Weighted clusters for the SU(3) Heisenberg model on the bilayer triangular lattice, J = (1, 0.3)

SU(3) spins, each with three colours, sit on the infinite bilayer triangular lattice. Its 2D cell has two sites (A1, A2), and A1(1,0) is A1 shifted by (1,0) cells. Each cell's seven bonds form two symmetry classes:
class 1, J₁ = 1: A1–A1(1,0), A1–A1(0,1), A1–A1(1,−1), A2–A2(1,0), A2–A2(0,1), A2–A2(1,−1) (in a layer, making separate nets)
class 2, J₂ = 0.3: A1–A2 (rungs, making dimers)
H = Σ J Pᵢⱼ counts each bond once. Pᵢⱼ swaps two sites' colours. Bound the ground-state energy per site, e.

Bounds are rounded outwards (lower ones down, upper ones up), and a tiny safety margin can shift even round values. Unless stated otherwise, gaps and percentages come from the printed numbers.

Let p₁, p₂ be the means of ⟨P⟩ over each class. Then e = 3p₁ + 0.15 p₂. The contents of Young diagrams with at most three rows show 6p₁ ≥ −2 on a six-arm star (A1, A1(1,0), A1(−1,0), A1(0,1), A1(0,−1), A1(1,−1), A1(−1,1)) and 6p₁ + p₂ ≥ −2 on a seven-arm star (A1, A2, A1(1,0), A1(−1,0), A1(0,1), A1(0,−1), A1(1,−1), A1(−1,1)). Multiplying by 0.35 and 0.15 and summing gives e ≥ −1.0000.

Any state bounds e from above. These repeat a unit along the given cell vectors, perhaps with commuting or disjoint gates on top, so that interval arithmetic can evaluate them on the infinite lattice.
optimized unit | repeated by | e ≤
six unentangled spins | (1,1) (1,−2) | 10⁻⁶
two 9-site clusters | (3,0) (0,3) | −0.4052
two 9-site clusters joined by six 3-site gates | (3,0) (0,3) | −0.5267

For Anderson's cluster bound, spread one cell's total couplings, 6 for p₁ and 0.3 for p₂, over the matching terms in a cluster, to make an operator W. Averaged over its symmetry copies, ⟨W⟩ = 2e in the ground state, so e ≥ λ/2 for its lowest eigenvalue λ. The weights can be tuned, and other terms added with weights that cancel over equivalent places, since neither changes that average. These are five of 30 clusters tried with tuned weights, each the best trade-off of bound and simplicity in its size range, except II, picked as a weaker contrast:
I, a class-1 bond with three of its ten neighbours: A1, A1(1,0), A2, A1(0,1), A1(1,−1)
II, a class-1 triangle with three of its twelve neighbours: A1, A1(1,0), A1(0,1), A2, A2(1,0), A2(0,1)
III, A1 with six of its seven neighbours: A1, A1(−1,0), A1(0,−1), A1(−1,1), A1(0,1), A1(1,−1), A2
IV, A1 with its seven neighbours: A1, A2, A1(1,0), A1(−1,0), A1(0,1), A1(0,−1), A1(1,−1), A1(−1,1)
V, a class-1 bond with nine of its ten neighbours: A1, A1(1,0), A1(0,1), A1(1,−1), A1(0,−1), A1(−1,1), A1(−1,0), A1(1,1), A1(2,−1), A1(2,0), A2

The table has certified lower bounds on e, with the number of free weights in brackets. The gap is from a row's best bound to the best trial state's energy, relative to 1.5767, that state's depth below the infinite-temperature energy 1.05.
cluster | sites | bonds by class | equal weights | tuned weights | added pair terms | added three-site terms | gap | seconds
I | 5 | 5+1 | −1.7716 | −1.5751 (2) | −1.5322 (3) | −1.4778 (5) | 60% | 0.2
II | 6 | 6+3 | −2.9534 | none free | none free | none free | 154% | <0.1
III | 7 | 9+1 | −1.3642 | −1.1589 (4) | −1.1492 (8) | −0.9924 (20) | 30% | 0.7
IV | 8 | 12+1 | −1.1393 | −0.9805 (1) | none free | −0.9790 (2) | 29% | 0.5
V | 11 | 19+1 | −1.1258 | −0.9689 (10) | −0.9160 (25) | not run | 25% | 13
On V, tuned weights close 26% of the gap from −1.1258 and added pair terms 8.8%. The 5 sites of I beat the 6 of II by 1.4756.

Number the sites of V from 1 to 11. Each row's terms share its weight evenly.
for | terms | equal weight | mean in a ground state of that W | tuned weight
p₁ | 1–2 | 6/19 | 0.010 | 0.86
p₁ | 1–3, 1–4 | 12/19 | −0.158 | 1.69
p₁ | 1–5, 1–6 | 12/19 | −0.413 | 1.37
p₁ | 1–7 | 6/19 | −0.328 | 0.81
p₁ | 2–3, 2–4 | 12/19 | −0.212 | 0.42
p₁ | 2–8, 2–9 | 12/19 | −0.457 | 0.26
p₁ | 2–10 | 6/19 | −0.360 | 0.21
p₁ | 3–6, 4–5 | 12/19 | −0.532 | 0.05
p₁ | 3–8, 4–9 | 12/19 | −0.540 | 0.21
p₁ | 5–7, 6–7 | 12/19 | −0.409 | 0.03
p₁ | 8–10, 9–10 | 12/19 | −0.401 | 0.09
p₂ | 1–11 | 0.3 | −0.216 | 0.3
Equal weights let p₁ be −0.540 on 3–8 but 0.010 on the equivalent 1–2. Tuning gives these two terms the weights 0.11 and 0.86, and both means become −0.325 in a mixture of the tuned W's lowest states. For the Young diagrams [5,3,3], [4,4,3], [6,3,2], [5,4,2], [7,2,2], W's lowest levels are −1.9380, −1.9254, −1.8879, −1.8825, −1.7678, and no other sector goes below the least of them. With these rounded weights, interval Cholesky factorization proves W ≥ −1.9381, so e ≥ −0.9691. The table's −0.9689 comes from a separate certificate, with the weights tuned to seven decimals.

That optimum still tells apart operators that the lattice makes equivalent. Added terms equalize the sets (a), (b) and (c) in turn, each the best of up to four tried, using twelve of the 15 further free weights.
set | added terms | mean just before its turn | weight
(a) | P on 1–10 | 0.222 | 0.224
(a) | P on 2–7 | 0.225 | 0.127
(a) | P on 3–5, 4–6 | −0.047 | 0.009
(a) | P on 3–9, 4–8 | −0.063 | −0.101
(a) | P on 5–9, 6–8 | −0.297 | −0.259
(b) | P on 1–8, 1–9 | 0.855 | −0.242
(b) | P on 2–5, 2–6 | 0.850 | −0.085
(b) | P on 3–4 | 0.869 | 0.062
(b) | P on 3–7, 4–7 | 0.913 | 0.124
(b) | P on 3–10, 4–10 | 0.907 | 0.159
(b) | P on 5–6 | 0.859 | 0.018
(b) | P on 8–9 | 0.853 | −0.036
(c) | P on 5–8, 6–9 | −0.322 | −0.062
(c) | P on 5–10, 6–10 | −0.121 | 0.042
(c) | P on 7–8, 7–9 | −0.136 | 0.02
The twelve earlier weights are now 0.963, 1.284, 1.25, 0.611, 0.676, 0.583, 0.319, 0.083, 0.111, 0.057, 0.063, 0.3. With this rounding, W ≥ −1.8336, so e ≥ −0.9168, a gain of 0.0523. With unrounded weights, the three steps bring 83%, 9% and 8% of the gain. The table's −0.9160 comes from a separate certificate, with all 25 free weights tuned to seven decimals.

The best lower bound is the table's entry for V with added pair terms, whose certificate isn't printed. So −0.9160 ≤ e ≤ −0.5267, which is 0.5267 to 0.9160 below the unentangled state's 0.
uncertified mean | optimum of cluster V | best trial state | difference × coefficient in e
p₁ | −0.3054 | −0.1839 | 0.3645
p₂ | 0.0014 | 0.1663 | 0.0247
The last column adds up to 0.3892, which differs from cluster V's gap of 0.3893 owing to rounding.

Retuning cluster IV, without added terms, at other values of J₂ gives these bounds, beside its uncertified means:
J₂ | e ≥ | p₁ | p₂
−0.3 | −1.1501 | −0.33 | 1.00
−0.1 | −1.0501 | −0.33 | 1.00
0.1 | −0.9917 | −0.33 | 0.15
0.5 | −0.9768 | −0.33 | −0.001
0.7 | −0.9807 | −0.32 | −0.08
1.1 | −1.0160 | −0.27 | −0.35